Where Temple's bound loses for ¹A₁, ³A₁ and ³B₂ in LiH₅⁶⁺ (centred trigonal bipyramid, R = 1.5 bohr)

Two electrons move in the continuum around fixed nuclei: H(2) and H(3) are the poles of a trigonal bipyramid and Li, H(4) and H(5) its equator, all at a distance R from H(1) at its centre, where R = 1.5. In atomic units Ĥ = h₁ + h₂ + 1/r₁₂, with h = −∇²/2 − 1/r_H(1) − 1/r_H(2) − 1/r_H(3) − 3/r_Li − 1/r_H(4) − 1/r_H(5). Energies omit the nuclear repulsion, 4·1/1.5 + 3/1.5 + 4·1/2.1213 + 2·3/2.1213 + 1/2.5981 + 2·3/2.5981 + 1/3 ≈ 12.408. The point group is C2v, with H(1) at (0, 0, −0.38), H(2) at (0, 1.50, −0.38), Li at (0, 0, 1.13) and H(4) at (1.30, 0, −1.13) and the others placed by symmetry. In each of the sectors ¹A₁ (totally symmetric), ³A₁ and ³B₂ (transforming like y), the levels are E₀ ≤ E₁ ≤ …, with each multiplet counted once. How is a trial function's residual spread over kinetic energy, and what does weighting it gain?

Bounds are rounded outwards (lower ones and ρ down, upper ones up), and gaps and percentages come from the printed numbers. Gaps, w and w·m are rounded up, and shares of ‖r‖² down.

Certified lower bounds on the levels of h include −6.920 (1a₁), −4.741 (2a₁), −3.829 (1b₂), −3.239 (3a₁), −3.092 (4a₁), −2.899 (2b₂) and −2.153 (3b₂). Their sums bound the levels of Ĥ, as the repulsion is positive. Bazley's projection, 1/r₁₂ ≥ (Q r₁₂ Q)⁻¹ with Q spanned by the pairs of 34 orbitals, restores part of it:

sector | some low configurations without repulsion | Bazley's E₀ ≥ | Bazley's E₁ ≥
¹A₁ | (1a₁)² −13.840, 1a₁ 2a₁ −11.661, 1a₁ 3a₁ −10.159 | −12.320 | −10.946
³A₁ | 1a₁ 2a₁ −11.661, 1a₁ 3a₁ −10.159, 1a₁ 4a₁ −10.012 | −11.056 | −9.643
³B₂ | 1a₁ 1b₂ −10.749, 1a₁ 2b₂ −9.819, 1a₁ 3b₂ −9.073 | −10.182 | −9.206

For a normalized ψ of K symmetrized correlated Gaussians, λ = ⟨Ĥ⟩ is an upper bound and r = (Ĥ − λ)ψ is the residual. If λ < ρ ≤ E₁, then (Ĥ − E₀)(Ĥ − ρ) ≥ 0, which gives Temple's E₀ ≥ λ − ‖r‖²/(ρ − λ). Even with half its kinetic energy, h is certified to stay above −13.9. So with T the electrons' kinetic energy and any s > 0, Ĥ + c ≥ (T + s)/2 for c = 27.8 + s/2. Dividing the product by Ĥ + c discounts the residual's short wavelengths, and gives the weighted bound E₀ ≥ λ − μ(ρ + c)/(ρ − λ) for a certified μ ≥ 2⟨r|(T + s)⁻¹|r⟩. Both norms are rounded up far enough to cover the rounding of λ.

Both norms come from m(t) = ⟨r|exp(−tT)|r⟩, in which kinetic energies above about 1/t are damped: ‖r‖² = m(0), and μ must be at least 2∫exp(−st)m(t)dt over t > 0. That integrand is convex, so trapezoids overestimate it, and any μ ≥ Σ w·m will do. The weight w is exp(−st) times the lengths of the intervals beside t, with 2/s for the unbounded one. Each sector's first table has m for several bases, and that sum for the largest, all rounded up. Its second compares some smaller bases' gaps with their error, estimated by the height δ of their λ above the best one.

¹A₁ has ρ = −10.946, s = 5 and c = 30.3:

t | m, K = 8 | m, K = 32 | m, K = 128 | w | w·m
0 | 14.3 | 4.21 | 0.610 | 1.00×10⁻⁶ | 6.10×10⁻⁷
1×10⁻⁶ | not computed | not computed | 0.0905 | 5.00×10⁻⁶ | 4.53×10⁻⁷
5×10⁻⁶ | not computed | not computed | 0.0329 | 1.90×10⁻⁵ | 6.26×10⁻⁷
2×10⁻⁵ | not computed | 1.15 | 0.0137 | 9.50×10⁻⁵ | 1.31×10⁻⁶
0.0001 | 6.66 | 0.336 | 0.00422 | 0.000480 | 2.03×10⁻⁶
0.0005 | 2.73 | 0.103 | 0.00124 | 0.00190 | 2.36×10⁻⁶
0.002 | 1.02 | 0.0373 | 0.000374 | 0.00941 | 3.52×10⁻⁶
0.01 | 0.272 | 0.00965 | 9.36×10⁻⁵ | 0.0457 | 4.28×10⁻⁶
0.05 | 0.0545 | 0.00172 | 1.84×10⁻⁵ | 0.148 | 2.73×10⁻⁶
0.2 | 0.0104 | 0.000265 | 2.19×10⁻⁶ | 0.203 | 4.45×10⁻⁷

The sum is at most 1.84×10⁻⁵. With μ = 1.84×10⁻⁵ and λ = −12.176981 the gap is 1.84×10⁻⁵·19.354/1.230981 ≤ 0.000290, against Temple's 0.610/1.230981 ≤ 0.496. So E₀ ∈ [−12.177271, −12.176981].

K | λ | δ | ‖r‖² | μ | Temple gap/δ | weighted gap/δ
1 | −11.356 | 0.821 | 38.4 | 1.34 | 114 | 77
2 | −11.936 | 0.241 | 34.9 | 0.424 | 146 | 34
4 | −12.099 | 0.0780 | 23.3 | 0.138 | 259 | 30
8 | −12.154 | 0.0230 | 14.3 | 0.0420 | 515 | 29

³A₁ has ρ = −9.643, s = 10 and c = 32.8:

t | m, K = 8 | m, K = 32 | m, K = 128 | w | w·m
0 | 11.9 | 4.29 | 0.633 | 5.00×10⁻⁶ | 3.17×10⁻⁶
5×10⁻⁶ | not computed | not computed | 0.0697 | 2.00×10⁻⁵ | 1.40×10⁻⁶
2×10⁻⁵ | not computed | not computed | 0.0360 | 9.50×10⁻⁵ | 3.42×10⁻⁶
0.0001 | not computed | 0.642 | 0.0111 | 0.000480 | 5.33×10⁻⁶
0.0005 | 2.82 | 0.228 | 0.00295 | 0.00190 | 5.61×10⁻⁶
0.002 | 1.01 | 0.0902 | 0.000974 | 0.00932 | 9.08×10⁻⁶
0.01 | 0.431 | 0.0219 | 0.000268 | 0.0435 | 1.17×10⁻⁵
0.05 | 0.0907 | 0.00398 | 5.57×10⁻⁵ | 0.116 | 6.47×10⁻⁶
0.2 | 0.0132 | 0.000599 | 6.94×10⁻⁶ | 0.0474 | 3.29×10⁻⁷

The sum is at most 4.66×10⁻⁵. With μ = 4.66×10⁻⁵ and λ = −11.040527 the gap is 4.66×10⁻⁵·23.157/1.397527 ≤ 0.000773, against Temple's 0.633/1.397527 ≤ 0.453. So E₀ ∈ [−11.041300, −11.040527].

K | λ | δ | ‖r‖² | μ | Temple gap/δ | weighted gap/δ
1 | −10.274 | 0.767 | 25.5 | 0.969 | 53 | 46
2 | −10.824 | 0.217 | 24.7 | 0.316 | 96 | 29
4 | −10.961 | 0.0795 | 17.5 | 0.104 | 167 | 23
8 | −11.007 | 0.0335 | 11.9 | 0.0507 | 260 | 26
32 | −11.0389 | 0.00163 | 4.29 | 0.00346 | 1885 | 35

³B₂ has ρ = −9.206, s = 10 and c = 32.8:

t | m, K = 8 | m, K = 32 | m, K = 128 | w | w·m
0 | 8.38 | 2.56 | 0.571 | 5.00×10⁻⁶ | 2.86×10⁻⁶
5×10⁻⁶ | not computed | not computed | 0.0491 | 2.00×10⁻⁵ | 9.82×10⁻⁷
2×10⁻⁵ | not computed | not computed | 0.0254 | 9.50×10⁻⁵ | 2.42×10⁻⁶
0.0001 | not computed | 0.224 | 0.00939 | 0.000480 | 4.51×10⁻⁶
0.0005 | 1.18 | 0.101 | 0.00315 | 0.00190 | 5.99×10⁻⁶
0.002 | 0.481 | 0.0380 | 0.00115 | 0.00932 | 1.08×10⁻⁵
0.01 | 0.231 | 0.0122 | 0.000301 | 0.0435 | 1.31×10⁻⁵
0.05 | 0.0717 | 0.00284 | 5.77×10⁻⁵ | 0.116 | 6.70×10⁻⁶
0.2 | 0.0142 | 0.000466 | 8.23×10⁻⁶ | 0.0474 | 3.91×10⁻⁷

The sum is at most 4.78×10⁻⁵. With μ = 4.78×10⁻⁵ and λ = −10.16451 the gap is 4.78×10⁻⁵·23.594/0.95851 ≤ 0.00118, against Temple's 0.571/0.95851 ≤ 0.596. So E₀ ∈ [−10.16569, −10.16451].

K | λ | δ | ‖r‖² | μ | Temple gap/δ | weighted gap/δ
1 | −9.403 | 0.762 | 23.5 | 0.925 | 157 | 145
2 | −9.960 | 0.205 | 23.4 | 0.313 | 151 | 48
4 | −10.098 | 0.0665 | 16.8 | 0.0916 | 283 | 36
8 | −10.139 | 0.0255 | 8.38 | 0.0300 | 352 | 30

At most 2.72 m(t) of ‖r‖² can lie at kinetic energies T < 1/t, so the rest lies higher. That share is shown for the largest basis, using a lower bound on its ‖r‖². The table also gives the factors by which the error and the two norms fall as K grows, and the enclosure's width relative to the ionization energy (the ion's ground energy, from a separate trial function, less this level's upper bound: −6.915 + 12.176 = 5.261 for ¹A₁, −6.915 + 11.040 = 4.125 for ³A₁, −6.915 + 10.164 = 3.249 for ³B₂).

sector | share of ‖r‖² | K | δ falls by | μ by | ‖r‖² by | width | seconds for the largest basis
¹A₁ | 1 − 2.72·0.0329/0.609 ≥ 85% at T > 200000 | 2 → 8 | 10 | 10 | 2.4 | 0.0055% | 76
³A₁ | 1 − 2.72·0.0697/0.632 ≥ 70% at T > 200000 | 4 → 32 | 49 | 30 | 4.1 | 0.019% | 72
³B₂ | 1 − 2.72·0.0491/0.570 ≥ 76% at T > 200000 | 2 → 8 | 8.0 | 10 | 2.8 | 0.036% | 76